He⁺ in a harmonic wire, odd in z: a short moment bootstrap, with its complete proof

An electron moves at distance r from a charge 2 fixed at the origin, and at distance ρ from the z axis. A harmonic trap centred on the origin has frequency 0 along z and 1 across. E is the lowest level with angular momentum 0 about the z axis that is odd in z. In atomic units
  H = −∇²/2 + V, with V = ρ²/2 − 2/r.
A large variational calculation gives E ≈ 0.10096 (computed), and the continuum for this symmetry starts at 1. The task is to bound E from both sides without a basis set, by a proof that can be checked by hand.

The configurations are 0 ≤ ρ ≤ r. The lowest state is unique and has no nodes beyond those that its symmetry forces, so it is χ times a function of r and ρ, where χ = z. As ∇²χ = 0, ∇²(χf) = χΔf, where Δf = ∇²f + 2∇χ·∇f/χ. Then
  |∇r|² = 1, |∇ρ|² = 1, ∇r·∇ρ = ρ/r, Δr = 4/r, Δρ = 1/ρ.

Let ψ be the lowest state, ⟨X⟩ the mean of X with weight |ψ|², and g = ∇ ln(ψ/χ). For any function f, ⟨f(H − E)⟩ = 0, which after integrating by parts reads
  ⟨f|g|²/2 + f(V − E) − Δf/4⟩ = 0.
For any vector field Y, integrating by parts gives
  ⟨Y·g + div Y/2⟩ = 0,
where div includes the weight |χ|², so that div(h∇v) = ∇h·∇v + hΔv. Here Y and ∇f must stay bounded near the charges, have no jumps, and grow at most like a power, so that no boundary term is left. The bootstrap keeps a few of these identities, forgets that they come from a wave function, and allows any probability distribution of the configuration and of g that satisfies them. The bound is the lowest energy of any allowed distribution. An identity that this distribution already satisfies can't improve it alone. One that it violates may not either, if other distributions tie with it. To prove a bound, add the identities with multipliers, so that f and Y become sums, and κ multiplies the virial theorem, ⟨|g|²/2 − V′/2⟩ = 0, where V′ is the derivative of V with respect to a dilation, which multiplies each term by its degree in length. Completing the square in g gives
  ⟨f(V − E) − κV′/2 − Δf/4 + div Y/2 − |Y|²/(2(f + κ))⟩ ≤ 0, provided that f ≥ 0 and f + κ ≥ 0.
So if the function in these brackets is nowhere negative with E₀ in place of E, then (E − E₀)⟨f⟩ ≥ 0, and E ≥ E₀. “Proved” means that this was verified rigorously for all configurations by Bernstein subdivision. Proved bounds are rounded outwards, the window comes from the printed bounds, and its percentage is rounded up. Limits are for ε → 0⁺, and a vanishing probability can still add to a mean that is large there. The distributions are rounded, so they meet even the kept identities only to within about 3% of their terms.

Each round scans a list of 11 simple identities for single additions, taking each f with its matching Y. It also looks for groups, by adding all the identities up to some degree and, if they gain, dropping the least useful in turn. It sets aside additions that gain too little, are numerically doubtful, or would bring more than 6 new identities or 9 in all. Of the rest it keeps the one with the largest estimate of ln(old gap/new gap)/(n + 1), even if another has a better bound. Here n is the number of identities added, and the gap is to the computed E. Any other additions shown are picked afterwards, and only if their bounds are worse and don't nearly tie. The tests on the distributions also come afterwards, and play no part in the choice.

Start with (1) and (2):
  (1) f = 1: ⟨|g|²⟩/2 + ⟨ρ²⟩/2 − 2⟨1/r⟩ − E = 0.
  (2) Y = ∇r: ⟨∇r·g⟩ + 2⟨1/r⟩ = 0.
With f = 1 and Y = ∇r, E ≥ −0.5 is proved.
The allowed distribution with the lowest energy is about this one (computed), which no wave function has:
  probability 1 at r = 2, ρ = 0 (along the axis), with g = −∇r

Round 1. Some of the candidate identities, tested on this distribution with E = −0.5:
  (3) Y = ρ∇ρ: ⟨ρ∇ρ·g⟩ + 1 = 0.
    Here the left side is 0 + 1.00 ≈ 1.00.
  (4) f = r: ⟨r|g|²⟩/2 − ⟨1/r⟩ − 2 + ⟨rρ²⟩/2 − E⟨r⟩ = 0.
    Here the left side is 1.00 − 0.50 − 2.00 + 0 + 1.00 ≈ −0.50.
  (5) Y = r∇r: ⟨r∇r·g⟩ + 5/2 = 0.
    Here the left side is −2.00 + 2.50 ≈ 0.50.
  (6) The virial theorem, from ⟨[H, G]⟩ = 0 for the generator G of dilations: ⟨|g|²⟩/2 − ⟨1/r⟩ − ⟨ρ²⟩/2 = 0.
    Here the left side is 0.500 − 0.500 + 0 ≈ 0.000.
Adding identities to those kept so far would give (computed):
  (3): E ≥ −0.09
  (4) and (5): no gain (meaning under about 1% of what is left to gain)
  (6): no gain
Keep (3). With f = 1 and Y = 1.08∇r + 0.5ρ∇ρ, E ≥ −0.09 is proved.
The allowed distribution with the lowest energy is about this one (computed), which no wave function has:
  probability 0.67 at r = 0.96, ρ = 0.96 (perpendicular to the axis), with g = −1.08∇r − 0.48∇ρ
  probability 0.33 at r = 1/ε, ρ = 0 (far away, along the axis), with g = −1.08∇r

Round 2. Some of the candidate identities, tested on this distribution with E = −0.09:
  (7) f = ρ²: ⟨ρ²|g|²⟩/2 − 1 − 2⟨ρ²/r⟩ + ⟨ρ⁴⟩/2 − E⟨ρ²⟩ = 0.
    Here the left side is 0.75 − 1.00 − 1.29 + 0.28 + 0.06 ≈ −1.20.
  (4) as above.
    Here the left side tends to +∞.
  (5) as above.
    Here the left side tends to −∞.
  (6) as above.
    Here the left side is 1.01 − 0.70 − 0.31 ≈ 0.00.
  (8) Y = ρ²∇r: ⟨ρ²∇r·g⟩ + 3⟨ρ²/r⟩ = 0.
    Here the left side is −0.96 + 1.93 ≈ 0.97.
Adding identities to those kept so far would give (computed):
  (4) and (5): E ≥ −0.075
  (6): no gain
  (7) and (8): E ≥ 0.062
Keep (7) and (8). Leaving one of them out would give, for example (computed):
  (7) alone: no gain
With f = 1 + 0.11ρ² and Y = (1 + 0.33ρ²)∇r + 0.672ρ∇ρ, E ≥ 0.061 is proved.
The allowed distribution with the lowest energy is about this one (computed), which no wave function has:
  probability 0.66 at r = 1/ε + 0.33, ρ = 0.33 (far away, along the axis), with g = −1.02∇r − 0.22∇ρ
  probability 0.34 at r = 1.35, ρ = 1.35 (perpendicular to the axis), with g = −1.33∇r − 0.756∇ρ
  probability 0.44ε at r = ε, ρ = 0 (at the origin, along the axis), with g = −∇r

Round 3. Some of the candidate identities, tested on this distribution with E = 0.061:
  (6) as above.
    Here the left side is 1.10 − 0.69 − 0.35 ≈ 0.06.
  (4) as above.
    Here the left side tends to +∞.
  (5) as above.
    Here the left side tends to −∞.
  (9) Y = rρ∇ρ: ⟨rρ∇ρ·g⟩ + ⟨r⟩ + ⟨ρ²/r⟩/2 = 0.
    Here the left side tends to +∞.
Adding identities to those kept so far would give (computed):
  (6): E ≥ 0.064
  (4) and (5): no gain
  (4), (5), (6) and (9): E ≥ 0.095
Keep (4), (5), (6) and (9). Leaving one of them out would give, for example (computed):
  (4), (5) and (6) alone: E ≥ 0.064
  (4), (5) and (9) alone: E ≥ 0.087
With none left out, the optimum is near f = 1 + 0.534r + 0.00806ρ², Y = (1.38 + 0.719r + 0.0266ρ²)∇r + (0.141ρ + 0.534rρ)∇ρ and κ = 0.212. The best bound proved along the way, by Bernstein subdivision, is E ≥ 0.0945, with f = 1 + 0.5004r + 0.015ρ², Y = (1.354 + 0.673r + 0.05ρ²)∇r + (0.176ρ + 0.5rρ)∇ρ and κ = 0.2.

No short proof is found for E₀ = 0.094 or 0.092, so settle for E₀ = 0.09. Try larger and larger scales for the multipliers, rounding them to whole numbers one at a time and optimizing the rest again. The shortest proof found has f = 70 + 38r + ρ², Y = (97 + 51r + 2ρ²)∇r + (10ρ + 38rρ)∇ρ and κ = 15. Then
  Δf = 152/r + 4
  div Y = 388/r + 275 + 76r + 50ρ²/r
  |Y|² = (97 + 51r + 2ρ²)² + (10ρ + 38rρ)² + 2ρ(10ρ + 38rρ)(97 + 51r + 2ρ²)/r
  U = f(V − E₀) − κV′/2 − Δf/4 + div Y/2 = 1/r + 54.2 + 34.58r + 23ρ²/r + 27.41ρ² + 19rρ² + 0.5ρ⁴
No term of f or of f + κ is negative, so it remains to show that 2(f + κ)U ≥ |Y|². Multiply by D = 50r, which is positive:
  2DU = 100 + 5420r + 3458r² + 2300ρ² + 2741rρ² + 1900r²ρ² + 50rρ⁴
  D|Y|² = 470450r + 494700r² + 97000ρ² + 130050r³ + 444000rρ² + 242000r²ρ² + 2000ρ⁴ + 72200r³ρ² + 7800rρ⁴
  N = D(2(f + κ)U − |Y|²) = 8500 − 5950r + 5190r² + 98600ρ² + 1354r³ − 118195rρ² + 27116r²ρ² + 300ρ⁴ − 809rρ⁴ + 3800r²ρ⁴ + 50rρ⁶
N/(D(f + κ)²) is lowest near r = 1.7, ρ = 1.1, so try simple squares, including some that are small there, along with factors that can't be negative in any configuration, and choose among them by linear programming:
  N = 10(30 + 11r + 394ρ² + 3ρ⁴)(5 − 3r)² + 220r²(5 − 4ρ²)² + 450ρ²(r² − ρ²) + 1000 + 300r + 290r² + 100ρ² + 364r³ + 5rρ² + 6r²ρ² + 91rρ⁴ + 10r²ρ⁴ + 50rρ⁶
In the final forms, every term is a product of squares and of factors that are nonnegative in the allowed ranges, so N ≥ 0 everywhere, and E ≥ 0.09.

For an upper bound, try ψ = χP exp(−S), with S = αr and P a polynomial. With the parameters optimized (computed), a constant polynomial gives 0.2621. Add up to three more terms, one at a time, for as long as each closes at least 5% of the gap to the computed E and leaves the working short.
For the first of them, eight candidates are tried. The best, and a few of those that do clearly worse, would give:
  ρ⁴: 0.2288
  r² − ρ²: 0.1669
  rρ²: 0.2019
  r³: 0.2296
Keep r² − ρ².
The other seven are tried for the next term, and are listed in the same way:
  r: 0.1449
  r³: 0.1392
  r⁴: 0.1409
  ρ²: 0.1536
  rρ²: 0.1502
Keep r³.
The other six are tried for the next term, and are listed in the same way:
  ρ⁴: 0.1221
  r⁴: 0.1390
  r²: 0.1295
  ρ²: 0.1295
  rρ²: 0.1346
Keep ρ⁴.

Take S = 5r/3 and P = 59 + 27(r² − ρ²) − 5r³ + ρ⁴. By the variational principle E ≤ ⟨WP² + |∇P|²/2⟩/⟨P²⟩, where ⟨X⟩ is now the mean of X with weight |χ|² exp(−2S). Here
  W = V + ΔS/2 − |∇S|²/2 = 4/(3r) − 25/18 + ρ²/2
  P² = 3481 + 3186r² − 3186ρ² − 590r³ + 729r⁴ − 1458r²ρ² + 847ρ⁴ − 270r⁵ + 270r³ρ² + 25r⁶ + 54r²ρ⁴ − 54ρ⁶ − 10r³ρ⁴ + ρ⁸
  |∇P|²/2 = 1458r² − 1458ρ² − 810r³ + 810rρ² + 225r⁴/2 − 60rρ⁴ + 8ρ⁶
Averaged over directions with weight |χ|², ρ² → 2r²/5, ρ⁴ → 8r⁴/35, ρ⁶ → 16r⁶/105, ρ⁸ → 128r⁸/1155 and ρ¹⁰ → 256r¹⁰/3003. The radial integral has the weight r⁴, with r from 0 to ∞. Every integrand is then a polynomial times an exponential, and ∫rⁿ exp(−kr) = n!/kⁿ⁺¹.
With the exact means, ⟨P²⟩ ≈ 6486.3 and ⟨WP² + |∇P|²/2⟩ ≈ 796.28, which proves E ≤ 0.1228.

Together, 0.09 ≤ E ≤ 0.1228, a window of 0.0328. The continuum for this symmetry starts at 1, so the state is bound, and the window is at most 3.8% of its binding energy.